Conditions for an energy difference from 2-RDM bounds: 7 electrons in 6 orbitals of the radical C[CH]C=N

The radical C₃H₆N (SMILES C[CH]C=N, with its heavy atoms numbered from the left). Bond lengths in Å: C2–C3 1.39; C3–N 1.30; C3–H9 1.09. We keep 7 electrons in 6 localized ROHF/6-31G* orbitals of the doublet, and freeze the other 24. Filled in the mean field: 1 = σ(C3–H9), 2 = sp(N), 3 = π(C3–N). Half filled: 4 = p(C2) − p(N). Empty: 5 = π*(C2–C3–N), 6 = σ*(C3–H9).

H = Σ h_pq E_pq + ½ Σ (pq|rs)(E_pq E_rs − δ_qr E_ps), where E_pq = a_p†a_q + b_p†b_q, and a and b annihilate up and down electrons. Our bounds are for this finite model, defined by these rounded integrals, with h_pq = h_qp, (pq|rs) = (qp|rs) = (rs|pq) and all others zero. Repulsion integrals under 3 were replaced by their mean field. All energies are in millihartree.
h11 = −2944, h22 = −2942, h33 = −2771, h44 = −1986, h55 = −2393, h66 = −2031, h12 = −44, h16 = −257, h26 = 28, h34 = 214, h35 = 23, h45 = 352
(11|11) = 706, (11|22) = 277, (11|33) = 366, (11|44) = 271, (11|55) = 416, (11|66) = 648, (22|22) = 747, (22|33) = 441, (22|44) = 273, (22|55) = 411, (22|66) = 282, (33|33) = 463, (33|44) = 322, (33|55) = 455, (33|66) = 369, (44|44) = 435, (44|55) = 355, (44|66) = 273, (55|55) = 488, (55|66) = 417, (66|66) = 646
(13|13) = 15, (15|15) = 27, (16|16) = 158, (23|23) = 30, (24|24) = 15, (25|25) = 30, (26|26) = 7, (34|34) = 71, (35|35) = 115, (36|36) = 10, (45|45) = 79, (56|56) = 21
(11|12) = −17, (11|16) = 10, (11|26) = 17, (11|34) = 10, (11|35) = −106, (11|45) = −26, (22|12) = 10, (22|16) = 34, (22|26) = −42, (22|34) = −123, (22|35) = 110, (22|45) = −118, (33|12) = 7, (33|16) = 73, (33|26) = −6, (33|34) = −56, (33|45) = −69, (44|16) = 42, (44|34) = 48, (44|35) = 10, (44|45) = 61, (55|12) = 3, (55|16) = 94, (55|26) = −3, (55|34) = −23, (55|35) = −36, (55|45) = −44, (66|12) = −14, (66|26) = 19, (66|34) = 8, (66|35) = −102, (66|45) = −27
(12|16) = 8, (12|34) = −3, (12|35) = 4, (13|15) = −19, (13|25) = 3, (13|36) = 10, (13|56) = −15, (14|15) = −3, (15|25) = −5, (15|36) = −14, (15|56) = 21, (16|26) = −6, (16|34) = 4, (16|35) = −38, (16|45) = −8, (23|24) = −21, (23|25) = 28, (23|56) = −3, (24|25) = −20, (25|56) = −5, (26|34) = 10, (26|35) = −14, (26|45) = 8, (34|35) = −50, (34|45) = 64, (35|45) = −22, (36|56) = −14

Let Δ be the energy of the lowest quartet with 7 electrons less that of the lowest doublet with 7, which is a spin gap within these orbitals. The difference of two lower bounds only estimates Δ. A rigorous window takes each lower bound against the other state's upper bound, so its width is the sum of the two gaps. Which conditions narrow it? The variational 2-RDM (two-electron reduced density matrix) lower bound, or bootstrap, is a semidefinite program. Its unknowns are the one- and two-body moments (expectation values), and it minimizes ⟨H⟩ under conditions that the true state meets. The moments that it finds, the minimizer, need not be those of any state. They can be taken real, and averaged over spin rotations and the changes of orbitals' signs that leave H unchanged. For an open shell, averaging over rotations makes the program smaller but the bound weaker. We start with the sum rules ⟨N⟩ = 7, ⟨E_pq N⟩ = 7⟨E_pq⟩ and ⟨S²⟩ = ¾ for the doublet, or ⟨N⟩ = 7, ⟨E_pq N⟩ = 7⟨E_pq⟩ and ⟨S²⟩ = 15/4 for the quartet, and with ⟨O†O⟩ ≥ 0 for every O that removes two electrons (the P condition), adds two (Q) or moves one (G). At each step we try further conditions, going on to larger ones, up to a limit, if none gains much. We shortlist them by their results, and from that list keep for both states the cheapest that narrows the window at least nine tenths as much as the best. Where a cost differs between the states we give the larger.

For orbital 1, say, α1 = a1†a1, β1 = b1†b1, α1′ = 1 − α1, n1 = E11, m1 = 2 − n1, S1 is its spin, and s1 and d1 project on single and double occupation. Numbers are computed in floating point unless they are called proved. Proved bounds are rounded outwards. Unproved energies and gains can be off by 1 in their last digit, as we round them so that they add up. Working uses the printed numbers, an expectation value given without working uses the unrounded moments, and a 0 may be a small number rounded.

The upper bounds come from trial states. Their main configurations are given as the number of electrons in each orbital, with their weights rounded down.
With 7 electrons, the lowest doublet eigenvector is at −11546.637, with 222100 91.7%, 221110 3.8%, 220120 1.8%, 221200 0.96%, 022102 0.68%, 220210 0.41%.
With 7 electrons, the lowest quartet eigenvector is at −11271.735, with 221110 98.8%, 021112 0.77%, 121111 0.22%, 122101 0.13%, 120121 0.02%.
They put Δ at 274.902.

Step 1. P, Q and G leave gaps of 6.541 and 7.909. So the difference of the two lower bounds has an error of −1.368, and the window on Δ has width 14.450.

We look at the doublet. We show a few of the moments, rounded, in units of 10⁻⁴. We mostly pick ones that differ a lot from the trial state's, or that a test below depends on.
moment | meaning | trial state | minimizer
d5 | π*(C2–C3–N) doubly occupied | 199 | 318
d6 | σ*(C3–H9) doubly occupied | 75 | 94
m1n5 | holes in σ(C3–H9) times electrons in π*(C2–C3–N) | 41 | 184
S1·S4 | spin correlation of σ(C3–H9) and orbital 4 | −3 | 43
S4·S6 | spin correlation of orbital 4 and σ*(C3–H9) | 0 | 46
E53² | a pair from π(C3–N) to π*(C2–C3–N) | −2638 | −2944
E61E53 | electrons from σ(C3–H9) to σ*(C3–H9) and from π(C3–N) to π*(C2–C3–N) | 575 | 876
Against the trial state, the minimizer changes the terms of H that move no electrons by +6.79. Among the others, it saves most on moving a pair from π(C3–N) to π*(C2–C3–N) (−3.51), then two electrons from σ(C3–H9) and π(C3–N) to π*(C2–C3–N) and σ*(C3–H9) (−3.06), then a pair from σ(C3–H9) to σ*(C3–H9) (−1.80).

To find the numbered tests, we scan thousands of simple inequalities at the minimizer, and pick a few that it breaks, favouring short ones with a large estimated gain.

(1) The spin of orbital 4 can couple to σ*(C3–H9) only while that holds one electron, and S4·S6 is −¾ in a singlet and ¼ in a triplet. So S4·S6 ≤ ¼ s6.
⟨¼ s6 − S4·S6⟩ = ¼(22) − 46 = −40.5, which is impossible. The trial state gives 5.9.

We look at the quartet.
moment | meaning | trial state | minimizer
s3 | π(C3–N) singly occupied | 9985 | 9636
s5 | π*(C2–C3–N) singly occupied | 9984 | 9647
m1n6 | holes in σ(C3–H9) times electrons in σ*(C3–H9) | 349 | 768
S1·S4 | spin correlation of σ(C3–H9) and orbital 4 | 9 | 99
E61² | a pair from σ(C3–H9) to σ*(C3–H9) | −1751 | −2655
Against the trial state, the minimizer changes the terms of H that move no electrons by +10.32. Among the others, it saves most on moving a pair from σ(C3–H9) to σ*(C3–H9) (−14.27).

(2) The spin of orbital 4 can couple to σ(C3–H9) only while that holds one electron. So S1·S4 ≤ ¼ s1.
⟨¼ s1 − S1·S4⟩ = ¼(31) − 99 ≈ −91, which is impossible. The trial state gives 0.4.

(3) X = β4 + α6 − α1′ takes integer values, so X(X − 1) ≥ 0.
⟨½X(X − 1)⟩ = ⟨α1′ − α1′β4 − α1′α6 + β4α6⟩ = 198 − 132 − 191 + 67 = −58, which is impossible. The trial state gives 7.5.

Erdahl's T1 condition is ⟨O†O + OO†⟩ ≥ 0 for any sum O of products of three annihilators. The three-body terms cancel. T2 is like T1, but for products of a creator followed by two annihilators. T2′ extends T2 by letting each of its two squares add its own single annihilators, on any of the same orbitals, to O. Braces limit O to some orbitals. Three sets in braces give the orbitals for each of O's three factors. Doublet or quartet limits O to that spin. We can ask that a few orbitals have a positive reduced density matrix, with only the electron numbers and spins that the other orbitals can complete. Its higher moments are new unknowns, shared with any other condition on those orbitals.
A condition's cost is its number of Lagrange multipliers: one for an equation or inequality, and r(r + 1)/2 for each spin block with r rows, which makes 2034 for P, Q and G. Its gain is the rise in the bound when we add it and solve again.
To search for good orbitals for a type of condition, we estimate the gains of many choices for one state, solve with up to three of the most promising, and list the best for that state. Other candidates may just take the orbitals of a numbered test. In all we solve with 14 conditions, and list 10.
condition | cost | doublet's gain | quartet's gain | error | width
(3) alone | 1 | 0.384 | 2.550 | +0.798 | 11.516
T2 on {3,4}†{1}{6} | 13 | 0.629 | 4.529 | +2.532 | 9.292
density matrix of {4,6} | 15 | 0.198 | 1.576 | +0.010 | 12.676
(1) for every choice of orbitals | 30 | 0.804 | 4.833 | +2.661 | 8.813
(2) for every choice of orbitals | 30 | 0.804 | 4.833 | +2.661 | 8.813
(3) for every choice of orbitals | 60 | 0.505 | 3.076 | +1.203 | 10.869
T2′ on {3,4,5}†{4}{3,5} | 192 | 1.429 | 0.009 | −2.788 | 13.012
quartet T1 | 210 | 0.770 | 0.000 | −2.138 | 13.680
T1 on {1,3,5,6} | 220 | 1.449 | 5.358 | +2.541 | 7.643
density matrices of {1,3,6}, {1,4,6} and {1,5,6} | 312 | 2.134 | 6.840 | +3.338 | 5.476
We keep the density matrices of {1,3,6}, {1,4,6} and {1,5,6}, and the gaps become 4.407 and 1.069. The window is narrower, but the two errors cancel less well than before.

Step 2. The doublet has the larger gap.
moment | meaning | trial state | minimizer
m3n5 | holes in π(C3–N) times electrons in π*(C2–C3–N) | 1253 | 1475
S3·S4 | spin correlation of π(C3–N) and orbital 4 | −161 | −87
S4·S5 | spin correlation of orbital 4 and π*(C2–C3–N) | −224 | −148
E53² | a pair from π(C3–N) to π*(C2–C3–N) | −2638 | −3136
E43n4 | an electron from π(C3–N) to orbital 4, times electrons in orbital 4 | 1096 | 1047

The negative eigenvalues of the whole T1 matrix, over spin orbitals, add up to −730 in those units, with most weight on products of the orbitals 345 (23%), 156 (11%), 146 (8%) and 136 (7%). Those of T2 add up to −3492, led by 5†45 (9%), 4†35 (7%), 3†34 (6%) and 5†35 (6%).

(4) This tests the amplitude for moving an electron from π(C3–N) to π*(C2–C3–N) with the T1 operators u = b3a4a5, v = a4b4a5 and w = a3b3a4, writing (u,v) for ⟨u†v + vu†⟩.
(u,u) = ⟨β3α4α5 + β3′α4′α5′⟩ = ⟨β3′ − β3′α4 − β3′α5 + α4α5⟩ = 488 − 256 − 387 + 180 = 25
(v,v) = ⟨α4β4α5 + α4′β4′α5′⟩ = ⟨1 − α4 − β4 − α5 + α4β4 + α4α5 + β4α5⟩ = 10000 − 5066 − 5066 − 446 + 145 + 180 + 279 = 26
(w,w) = ⟨α3β3α4 + α3′β3′α4′⟩ = ⟨α4 + α3′β3′ − α3′α4 − β3′α4⟩ = 5066 + 315 − 314 − 256 = 4811
(u,v) = ⟨b4†b3 − b4†b3α4 − b4†b3α5⟩ = 565 − 523 − 46 = −4
(u,w) = ⟨−a5†a3β3′ + a5†a3α4⟩ = −56 + 390 = 334
(v,w) = ⟨−a5†b4†b3a3⟩ = −296
For O = 8u − 6v − w, (O,O) = 64(25) + 36(26) + 4811 − 96(−4) − 16(334) + 12(−296) = −1165, which is impossible. The trial state gives 1140.

We solve with 10 conditions, and list 6.
condition | cost | doublet's gain | quartet's gain | error | width
T1 on {4}{3,4}{3,5} | 16 | 0.317 | 0.000 | +3.021 | 5.159
T1 on {3,4,5} | 37 | 1.634 | 0.003 | +1.707 | 3.839
(4) for every choice of orbitals | 120 | 0.110 | 0.000 | +3.228 | 5.366
T1 on {2,3,4,5} | 220 | 1.737 | 0.005 | +1.606 | 3.734
T2′ on {3,5}†{3,5}{3,4,5} | 274 | 1.554 | 0.000 | +1.784 | 3.922
T2 on {3,4,5}†{3,4}{3,5} | 276 | 1.271 | 0.000 | +2.067 | 4.205
We keep T1 on {3,4,5}, and the gaps become 2.773 and 1.066.

Step 3. The doublet has the larger gap. The unit is now 10⁻⁵.
moment | meaning | trial state | minimizer
m2 | holes in sp(N) | 192 | 606
m1m2 | holes in σ(C3–H9) times holes in sp(N) | 15 | 547
m1n6 | holes in σ(C3–H9) times electrons in σ*(C3–H9) | 3174 | 3667
m2n5 | holes in sp(N) times electrons in π*(C2–C3–N) | 270 | 920
E51E63 | electrons from σ(C3–H9) to π*(C2–C3–N) and from π(C3–N) to σ*(C3–H9) | 1671 | 3275

(5) This tests the amplitude for moving two electrons from σ(C3–H9) and π*(C2–C3–N) to π(C3–N) and σ*(C3–H9) with the T1 operators u = a1b3a6, v = a1b1a5 and w = a1a2b5.
(u,u) = ⟨α1β3α6 + α1′β3′α6′⟩ = ⟨α6 + α1′β3′ − α1′α6 − β3′α6⟩ = 960 + 218 − 936 − 212 = 30
(v,v) = ⟨α1β1α5 + α1′β1′α5′⟩ = ⟨α5 + α1′β1′ − α1′α5 − β1′α5⟩ = 4465 + 918 − 267 − 277 = 4839
(w,w) = ⟨α1α2β5 + α1′α2′β5′⟩ = ⟨β5 + α1′α2′ − α1′β5 − α2′β5⟩ = 4465 + 158 − 277 − 235 = 4111
(u,v) = ⟨a6†b3†b1a5⟩ = 555
(u,w) = ⟨−a6†b3†b5a2⟩ = 295
(v,w) = ⟨−a2†b5†b1a5⟩ = 47
For O = 18u − 2v − w, (O,O) = 324(30) + 4(4839) + 4111 − 72(555) − 36(295) + 4(47) = −17205, which is impossible. The trial state gives 12890.

(6) X = β4 + β5 − α2′ − β3′ takes integer values, so X(X − 1) ≥ 0.
⟨½X(X − 1)⟩ = ⟨α2′ + β3′ + α2′β3′ − α2′β4 − α2′β5 − β3′β4 − β3′β5 + β4β5⟩ = 303 + 4869 + 60 − 242 − 235 − 3467 − 2947 + 1590 = −69, which is impossible. The trial state gives 56. Mixing in 69/125 ≈ 55% of the trial state would repair it, so alone it can close at most that much of the gap.

We solve with 29 conditions, and list 11.
condition | cost | doublet's gain | quartet's gain | error | width
(6) alone | 1 | 0.053 | 0.000 | +1.654 | 3.786
(5) with any coefficients | 6 | 0.064 | 0.000 | +1.643 | 3.775
T2′ on {3,5}†{1,6}{1,6} | 139 | 0.100 | 0.416 | +2.023 | 3.323
T2 on {1,6}†{1,6}{3,5} | 172 | 0.326 | 0.418 | +1.799 | 3.095
T1 on {1,3,5,6} | 220 | 0.326 | 0.425 | +1.806 | 3.088
T2′ on {1,6}†{1,2}{2,6} | 231 | 0.042 | 0.003 | +1.668 | 3.794
T2 on {1,2,6}†{1,6}{3,5} | 378 | 0.452 | 0.458 | +1.713 | 2.929
T2′ on {3,4,5} | 606 | 0.338 | 0.000 | +1.369 | 3.501
T1 on {1,2,3,5,6} | 875 | 0.802 | 0.599 | +1.504 | 2.438
T2 on {1,2,3,6}†{1,6}{2,3,5} | 1476 | 0.498 | 0.474 | +1.683 | 2.867
T2′ on {1,2,3,5,6}†{1,5,6}{1,5,6} | 1660 | 0.537 | 0.543 | +1.713 | 2.759
We keep T1 on {1,2,3,5,6}, and the gaps become 1.971 and 0.467.

Step 4. The doublet has the larger gap. The unit is now 10⁻⁴.
moment | meaning | trial state | minimizer
m2 | holes in sp(N) | 19 | 58
m1n5 | holes in σ(C3–H9) times electrons in π*(C2–C3–N) | 41 | 82
m2n5 | holes in sp(N) times electrons in π*(C2–C3–N) | 27 | 79
E51E14 | electrons from σ(C3–H9) to π*(C2–C3–N) and from orbital 4 to σ(C3–H9) | −6 | 32
E51E63 | electrons from σ(C3–H9) to π*(C2–C3–N) and from π(C3–N) to σ*(C3–H9) | 167 | 351

(7) This tests the amplitude for moving an electron from orbital 4 to π*(C2–C3–N) with the T1 operators u = a1b4a6 and v = b1a5a6.
(u,u) = ⟨α1β4α6 + α1′β4′α6′⟩ = ⟨α1′ − α1′β4 − α1′α6 + β4α6⟩ = 95 − 53 − 86 + 50 = 6
(v,v) = ⟨β1α5α6 + β1′α5′α6′⟩ = ⟨β1′ − β1′α5 − β1′α6 + α5α6⟩ = 95 − 22 − 82 + 14 = 5
(u,v) = ⟨−a5†b1†b4a1⟩ = −14
For O = u + v, (O,O) = 6 + 5 + 2(−14) = −17, which is impossible. The trial state gives 9.2.

We solve with 12 conditions, and list 6.
condition | cost | doublet's gain | quartet's gain | error | width
(7) with any coefficients | 3 | 0.012 | 0.028 | +1.520 | 2.398
T1 on {2,3,4,5} | 220 | 0.096 | 0.001 | +1.409 | 2.341
density matrix of {1,4,5,6} | 846 | 0.151 | 0.144 | +1.497 | 2.143
density matrices of {1,3,4,5} and {2,3,4,5} | 1692 | 0.741 | 0.134 | +0.897 | 1.563
T2′ on {1,2,3,4}†{4,5}{3,5,6} | 1806 | 0.418 | 0.000 | +1.086 | 2.020
T2 on {1,3,4,5,6}†{3,4}{1,4,5} | 1865 | 0.215 | 0.088 | +1.377 | 2.135
We keep the density matrices of {1,3,4,5} and {2,3,4,5}, and the gaps become 1.230 and 0.333.

For comparison, P, Q and G would leave 1.265 and 0.456 with all of T1 at a cost of 2695, or 0.067 and 0.173 with all of T2′ at a cost of 30201.

For the member of the multiplet with Sz = S, which S₊ annihilates, instead of the average over rotations, P, Q and G alone would cost 5772 and leave an energy gap of 2.538 for the doublet and 0.002 for the quartet.

For the conditions that we kept, the Lagrange multipliers write H as a constant plus terms with nonnegative expectation values (a sum-of-squares certificate, too long to print). Rounding them and the trial states, checking in exact arithmetic and rounding the result outwards proves −11547.868 ≤ E(doublet) ≤ −11546.637 and −11272.069 ≤ E(quartet) ≤ −11271.734.
So 274.568 ≤ Δ ≤ 276.134.